Random pinning in a harmonic chain of linked squares: the zero-point energy

Atoms of mass 1 (A) and 2 (B) on the infinite chain of linked squares (rings ABAB, each joined to the next by a link between A sites) have one displacement x each. An A site (1/2 of all) has 2 ring bonds and 1 link bond, and a B site has 2 ring bonds. A bond costs ½K(x_i − x_j)², with K = 2 (ring) and 1 (link), and each site has a tether 2x². Independently, with probability 2/3, each tether is removed.
Bound the quantum ground-state energy per atom, e, with ħ = 1.

Bounds and ranges, including those in percent, are rounded outwards (lower ends down, upper ends up). Gaps and other percentages come from the printed bounds.

Let ξ = 1 or 0 be the factor on a tether's stiffness, so that ξ_k = ⟨ξᵏ⟩ = 1/3 for every k ≥ 1. With D the force-constant matrix in mass-weighted coordinates, e = ½ tr √D per atom. This is 1.230684 to 1.230685 if every ξ = 1, and 0.835572 to 0.835609 if every ξ = 0. It is jointly concave in the ξ's and, as a trace norm, jointly convex in their square roots. By Jensen's inequality, the uniform crystal with ξ = 1/3 gives e ≤ 0.9993, and that with ξ = 1/9 = ⟨√ξ⟩² gives e ≥ 0.9005. Raising one ξ lowers D^(−1/2), and with it the slope of e in any other, so e is also concave in the probability. Two pure domains thus give e ≥ 1/3 × 1.230684 + 2/3 × 0.835572 ≥ 0.9672.

At most μ₀ = 1 mode per atom can have ω > 0. The moments μ_k = tr Dᵏ per atom are sums over closed walks on the atoms. Staying has the weight (5 + 4ξ)/m on A and (4 + 4ξ)/m on B, and stepping along a bond −K/m. Using one tether j times brings a factor ξ_j:
μ₁ = 7/2 + 3ξ₁ = 9/2
μ₂ = 19 + 24ξ₁ + 10ξ₂ = 91/3
μ₃ = 116 + 204ξ₁ + 132ξ₂ + 36ξ₃ = 240
μ₄ = 748 + 1680ξ₁ + 1440ξ₂ + 80ξ₁² + 672ξ₃ + 136ξ₄ = 18596/9

Now 2e sums ω over the modes, and μ_k sums ω²ᵏ. By Hölder's inequality, e ≤ ½√(μ₀μ₁) ≤ 1.0607 and e ≥ ½√(μ₁³/μ₂) ≥ 0.8666. Polynomials that are nonnegative for ω ≥ 0 and have no odd power beyond ω, summed over the modes, do better:
(ω − 1.5)²(ω − 3)²(ω² + 9ω + 24.75) = ω⁶ − 27ω⁴ + 379.6875ω² − 820.125ω + 501.1875 ≥ 0, so 1640.25e ≤ 501.1875μ₀ + 379.6875μ₁ − 27μ₂ + μ₃, or e ≤ 0.9943.
ω(ω − 2)²(ω − 3)²(31ω³ + 310ω² + 1111ω + 1500) = 31ω⁸ − 842ω⁶ + 8623ω⁴ − 50004ω² + 54000ω ≥ 0, so 108000e ≥ 50004μ₁ − 8623μ₂ + 842μ₃ − 31μ₄, or e ≥ 0.9396.

Such polynomials with n double roots need the moments up to μ_2n, and the best roots are Gauss nodes. The moments are exact, from an expansion in the fluctuations of ξ with the listed number of terms.
n | μ_2n/μ_(2n−1) | terms | e ≥ | e ≤ | gap/upper bound | seconds from n − 1 to n
2 | 8.61 | 25 | 0.940 | 0.994 | 5.4% | 0.002
3 | 9.37 | 61 | 0.9622 | 0.9824 | 2.1% | 0.002
4 | 9.74 | 135 | 0.9698 | 0.9796 | 1.0% | 0.003
5 | 9.93 | 282 | 0.9734 | 0.9787 | 0.54% | 0.005
6 | 10.1 | 570 | 0.97532 | 0.97823 | 0.30% | 0.005
8 | 10.2 | 2159 | 0.97668 | 0.97790 | 0.12% | 0.01
10 | 10.3 | 7628 | 0.97732 | 0.97780 | 0.049% | 0.06
12 | 10.3 | 25987 | 0.977539 | 0.977766 | 0.023% | 0.2
14 | 10.4 | 85875 | 0.977661 | 0.977757 | 0.0098% | 0.8
16 | 10.5 | 279236 | 0.977696 | 0.977751 | 0.0056% | 3
In all, 0.977696 ≤ e ≤ 0.977751.

The random mixture lies 1.074% to 1.083% above two pure domains. At other probabilities, with n = 15:
probability | μ₁ | μ₂ | e ≥ | e ≤ | excess over domains
0.1 | 6.2 | 49.6 | 1.194079 | 1.194080 | 0.243% to 0.245%
0.25 | 5.75 | 44.5 | 1.138468 | 1.138470 | 0.578% to 0.580%
0.5 | 5 | 36 | 1.043388 | 1.043404 | 0.991% to 0.995%
0.75 | 4.25 | 27.5 | 0.943814 | 0.943975 | 1.00% to 1.04%
0.9 | 3.8 | 22.4 | 0.88025 | 0.88086 | 0.58% to 0.67%